Certifying the spin gap of a 10-site piece of the triangular lattice in the attractive Hubbard model

The sites, with one orbital each, lie on a triangular grid:

 1   2       3
   4   5   6   7
 8   9      10

The 15 nearest-neighbour bonds are 1–2, 4–5–6–7, 8–9, 1–4, 2–4, 2–5, 3–6, 3–7, 4–8, 4–9, 5–9, 6–10 and 7–10. The Hamiltonian is H = −t Σ hᵢⱼ + U Σ nᵢ↑nᵢ↓, where hᵢⱼ = Σσ (c†ᵢσ cⱼσ + h.c.) hops along a bond. Here t = 1 and U = −4, so energies are in units of t.

For 12 electrons in this finite lattice model, E(S) is the lowest energy with total spin S. Which spin lies lowest, and by how much?

Bounds are rounded outwards (lower ones down, upper ones up). Gaps and percentages come from the rounded numbers.

The one-electron levels are −3.3359, −2.5616, −1, −0.2847, 0, 1 (twice), 1.4668, 1.5616 and 2.1538, so 12 free electrons leave an open shell, with two in the two orbitals at 1. That level is spanned by |1⟩ − |2⟩ + |6⟩ − |7⟩ and |1⟩ − |2⟩ − |8⟩ + |9⟩. Lieb's theorem for attraction gives a singlet ground state, but not the size of the gap. The table has the first four of the five possible spins.

S | multiplets | free electrons | E(S) ≤ (Lanczos vector)
0 | 13,860 | −12.36 | −30.457
1 | 20,790 | −12.36 | −28.481
2 | 8,250 | −10.90 | −24.889
3 | 1,155 | −9.05 | −20.354

The trial states suggest Δ = E(1) − E(0) ≈ 1.976, but a positive lower bound on Δ needs a lower bound on E(1) above −30.457. We minimize ⟨H⟩ over moments for which ⟨A†B⟩ is a positive semidefinite matrix, and verify the dual solution in interval arithmetic. The sector enters as ⟨A†Z⟩ = 0 for Z = Σnᵢ − 12 and the total Sᶻ − S and S⁺, which annihilate a multiplet's top state. Moments are averaged over the four permutations of the sites that preserve H. Rung 0 draws A and B from 1, cᵢσ, nᵢ, nᵢ↑nᵢ↓, cᵢ↑cᵢ↓ and the spins Sᵢ, and each later rung adds a family, all together with adjoints, spin-rotated images and i ↔ j.

rung | added | moments | seconds | E(0) ≥ | E(1) ≥ | Δ ≥ | Δ ≤
0 | – | 186 and 337 | 0.2 | −36.365 | −32.365 | −1.908 | 7.884
1 | nᵢ↓cᵢ↑ on the 10 sites | 258 and 481 | 0.2 | −31.486 | −29.583 | 0.874 | 3.005
2 | c†ⱼ↓cᵢ↑cᵢ↓ on the 15 bonds | 636 and 1232 | 1.2 | −31.271 | −29.315 | 1.142 | 2.790
3 | nᵢcⱼ↑ on the 15 bonds | 1214 and 2371 | 5.9 | −30.700 | −28.816 | 1.641 | 2.219
4 | c†ᵢσ cⱼσ′ and cᵢσ cⱼσ′ on the 15 bonds | 1537 and 3296 | 13 | −30.694 | −28.795 | 1.662 | 2.213
5 | nᵢcₖ↑ on the 13 pairs i, k two bonds apart | 2089 and 4411 | 32 | −30.639 | −28.737 | 1.720 | 2.158

Rung 1 is the first to prove Δ > 0, and the last bracket is 22% as wide as the expected gap. For the other spins, rung 0 without the condition on S⁺ gives E(S) ≥ −26.898 for all S ≥ 2. So the ground state is a singlet, and these bounds put every other spin at least 1.720 higher. The differences of each rung's two lower bounds, 1.903, 1.956, 1.884, 1.899 and 1.902 from rung 1 on, are only estimates. At rung 2, a rotation-invariant mixture with only ⟨S²⟩ ≥ 2 has 636 moments and gives E(1) ≥ −31.271, a loss of 1.956. Keeping Sᶻ = 1 but dropping the condition on S⁺ gives −29.315, with no loss at these digits.

Some uncertified moments at rung 5, beside the symmetry-averaged trial states', are:

moment | S = 0, optimum | S = 0, trial | S = 1, optimum | S = 1, trial
⟨Sᶻ₁⟩ | 0.000 | 0.000 | 0.107 | 0.119
⟨Sᶻ₂⟩ | 0.000 | 0.000 | 0.144 | 0.167
⟨Sᶻ₃⟩ | 0.000 | 0.000 | 0.064 | 0.042
⟨Sᶻ₄⟩ | 0.000 | 0.000 | 0.075 | 0.065
⟨Sᶻ₅⟩ | 0.000 | 0.000 | 0.090 | 0.081
⟨Sᶻ₆⟩ | 0.000 | 0.000 | 0.123 | 0.157
⟨Sᶻ₇⟩ | 0.000 | 0.000 | 0.085 | 0.043
⟨h₁₂⟩ | 0.538 | 0.452 | 0.619 | 0.594
⟨h₁₄⟩ | 0.747 | 0.747 | 0.770 | 0.744
⟨h₂₄⟩ | 0.651 | 0.631 | 0.743 | 0.772
⟨h₂₅⟩ | 0.709 | 0.678 | 0.787 | 0.802
⟨h₃₆⟩ | 0.671 | 0.716 | 0.600 | 0.555
⟨h₃₇⟩ | 0.825 | 0.869 | 0.797 | 0.895
⟨h₄₅⟩ | 0.540 | 0.555 | 0.480 | 0.502
⟨h₅₆⟩ | 0.876 | 0.796 | 0.920 | 0.947
electrons per orbital at 0.0000 | 1.813 | 1.828 | 1.838 | 1.870
electrons per orbital at 1.0000 | 0.911 | 0.935 | 0.877 | 0.905
electrons per orbital at 1.4668 | 0.423 | 0.381 | 0.440 | 0.383
electrons per orbital at 1.5616 | 0.256 | 0.235 | 0.227 | 0.191

For other values of U the first rungs give these lower bounds on Δ.

U | E(0) ≤ | E(1) ≤ | difference | rung 1 | rung 2 | rung 3
−8 | −51.924 | −46.974 | 4.950 | 3.200 | 3.601 | 4.313
−2 | −20.831 | −19.974 | 0.857 | 0.383 | 0.513 | 0.749
1 | −8.868 | −8.968 | −0.100 | −0.236 | −0.203 | −0.146
2 | −5.726 | −5.854 | −0.128 | −0.587 | −0.510 | −0.331
4 | −0.283 | −0.361 | −0.078 | −1.285 | −1.180 | −0.682
8 | 8.946 | 8.970 | 0.024 | −1.987 | −1.895 | −0.913
16 | 25.705 | 25.703 | −0.002 | −2.412 | −2.362 | −0.910